Weighted clusters for the spin-1/2 Heisenberg model in a field on the doubly decorated honeycomb lattice, J = (1, 1), h = 1.5

Spins 1/2 sit on the infinite honeycomb lattice with two extra sites in a row on every bond. Its 2D cell has eight sites (A1, A2, B1 to B6), and B6(−1,0) is B6 shifted by (−1,0) cells. Each cell's nine bonds form two symmetry classes:
class 1, J₁ = 1: A1–B1, A1–B2, A1–B3, A2–B4, A2–B5, A2–B6 (making three-arm stars)
class 2, J₂ = 1: B1–B4, B2–B6(−1,0), B3–B5(0,−1) (making dimers)
H = Σ J Sᵢ·Sⱼ − h Σ Sᶻᵢ counts each bond once, with h = 1.5 and ħ = 1. Bound the ground-state energy per site, e.

Bounds are rounded outwards (lower ones down, upper ones up), and the levels in the term-by-term sum down. Gaps and percentages come from the printed numbers.

Let c₁, c₂ be the means of ⟨S·S⟩ over each class and m(A), m(B) those of ⟨Sᶻ⟩ over each letter's sites. Then e = 0.75 c₁ + 0.375 c₂ − 0.375 m(A) − 1.125 m(B). Let each bond take the field 0.5 |J| from an A site and 0.75 |J| from a B site. One bond splits by its total Sᶻ, with levels −0.25 ± √0.265625, −0.375, 0.875 in class 1; −0.75, 0.25, −0.5, 1 in class 2. Term by term, e ≥ −(3/4) × 0.7654 − (3/8) × 0.75 = −0.8553.

Any state bounds e from above. These repeat a unit along the given cell vectors, perhaps with commuting or disjoint gates on top, so that interval arithmetic can evaluate them on the infinite lattice.
optimized unit | repeated by | e ≤
eight unentangled spins | (1,0) (0,1) | −0.5428
eight spins with 9 commuting gates exp(−iθSᶻSᶻ), one a bond, in local axes | (1,0) (0,1) | −0.6037
two 12-site clusters | (1,0) (1,−3) | −0.6222
one 16-site and one 8-site cluster joined by four 4-site gates | (1,1) (1,−2) | −0.6365

For Anderson's cluster bound, spread one cell's total couplings, 6 for c₁, 3 for c₂, −3 for m(A) and −9 for m(B), over the matching terms in a cluster, to make an operator W. Averaged over its symmetry copies, ⟨W⟩ = 8e in the ground state, so e ≥ λ/8 for its lowest eigenvalue λ. The weights can be tuned, and other terms added with weights that cancel over equivalent places, since neither changes that average. These are six of 27 clusters tried with tuned weights, each the best trade-off of bound and simplicity in its size range, except III, picked as a weaker contrast:
I, A1 with its three neighbours and one further site: A1, B1, B4, B2, B3
II, A1 with its three neighbours and three further sites: A1, B1, B2, B3, B4, B5(0,−1), B6(−1,0)
III, a class-2 bond with its two neighbours and four further sites: B1, B4, A1, A2, B2, B3, B5, B6
IV, A1 with its three neighbours and five further sites: A1, B1, B4, B2, B3, B5(0,−1), B6(−1,0), A2(−1,0), A2(0,−1)
V, A1 with its three neighbours and six further sites: A1, B1, B2, B3, B4, B5(0,−1), B6(−1,0), A2, A2(−1,0), A2(0,−1)
VI, A1 with its three neighbours and ten further sites: A1, B1, B4, A2, B2, B3, B5(0,−1), B6(−1,0), A2(−1,0), A2(0,−1), B4(−1,0), B4(0,−1), B5(−1,0), B6(0,−1)

The table has certified lower bounds on e, with the number of free weights in brackets. The gap is from a row's best bound to the best trial state's energy, relative to that energy's magnitude, 0.6365.
cluster | sites | bonds by class | equal weights | tuned weights | added pair terms | added three-site terms | gap | seconds
I | 5 | 3+1 | −0.7057 | −0.6574 (3) | −0.6569 (7) | −0.6568 (12) | 3.2% | 0.2
II | 7 | 3+3 | −0.6910 | −0.6456 (1) | none free | none free | 1.4% | 0.4
III | 8 | 6+1 | −0.7542 | −0.6481 (2) | −0.6468 (6) | −0.6467 (11) | 1.6% | 1
IV | 9 | 5+3 | −0.7069 | −0.6436 (7) | −0.6424 (29) | −0.6423 (117) | 0.91% | 2
V | 10 | 6+3 | −0.6866 | −0.6425 (3) | −0.6423 (7) | −0.6423 (15) | 0.91% | 1
VI | 14 | 10+3 | −0.7107 | −0.6409 (13) | −0.6403 (77) | not run | 0.60% | 60
On VI, tuned weights close 94% of the gap from −0.7107 and added pair terms 0.81%.

Number the sites of V from 1 to 10. Each row's terms share its weight evenly.
for | terms | equal weight | mean in a ground state of that W | tuned weight
c₁ | 1–2, 1–3, 1–4 | 3 | −0.392 | 5.3
c₁ | 5–8, 6–10, 7–9 | 3 | −0.702 | 0.7
c₂ | 2–5, 3–7, 4–6 | 3 | −0.114 | 3
m(A) | 1 | −0.75 | −0.316 | −2.6
m(A) | 8, 9, 10 | −2.25 | −0.059 | −0.4
m(B) | 2, 3, 4 | −4.5 | 0.401 | −6.2
m(B) | 5, 6, 7 | −4.5 | 0.096 | −2.8
Equal weights let m(B) be 0.096 on site 5 but 0.401 on the equivalent site 2. Tuning gives these two terms the weights −0.93 and −2.1, and both means become 0.351 in a mixture of the tuned W's lowest states. For total Sᶻ = −1, 0, 1, 2, 3, W's lowest levels are −4.2753, −4.7722, −5.1412, −5.1402, −5.1168, and no other sector goes below the least of them. With these rounded weights, interval Cholesky factorization proves W ≥ −5.1413, so e ≥ −0.6427. The table's −0.6425 comes from a separate certificate, with the weights tuned to seven decimals.

The best lower bound is the table's entry for VI with added pair terms, whose certificate isn't printed. So −0.6403 ≤ e ≤ −0.6365, which is 0.0937 to 0.0975 below the unentangled state's −0.5428. Diagonalizing 16 sites with periods (1,0) (1,−2) gives an uncertified −0.6416, which the lower bound rules out for the infinite lattice.
uncertified mean | optimum of cluster VI | best trial state | difference × coefficient in e
c₁ | −0.3756 | −0.3898 | −0.0107
c₂ | 0.0420 | 0.0822 | 0.0151
m(A) | −0.0869 | −0.1219 | 0.0131
m(B) | 0.3616 | 0.3740 | −0.0140
The last column adds up to 0.0035, which differs from cluster VI's gap of 0.0038 owing to rounding.

Retuning cluster V, without added terms, at other values of h gives these bounds, beside its uncertified means:
h | e ≥ | c₁ | c₂ | m(A) | m(B)
0 | −0.4772 | −0.38 | −0.51 | 0.00 | 0.00
0.5 | −0.4913 | −0.37 | −0.49 | 0.05 | 0.06
1 | −0.5374 | −0.37 | −0.34 | 0.03 | 0.17
2 | −0.7716 | −0.29 | 0.03 | 0.03 | 0.37
2.5 | −0.9688 | 0.25 | 0.25 | 0.50 | 0.50
3.5 | −1.4688 | 0.25 | 0.25 | 0.50 | 0.50
Used as a trial state at another h, the original ground state has energy e + (−0.25 m(A) − 0.75 m(B))(h − 1.5), which can't be below that row's bound. Since e ≤ −0.6365, h = 2 gives 0.25 m(A) + 0.75 m(B) ≤ (−0.7716 + 0.6365)/(−0.5) ≤ 0.271 and h = 1 gives 0.25 m(A) + 0.75 m(B) ≥ (−0.5374 + 0.6365)/0.5 ≥ 0.198.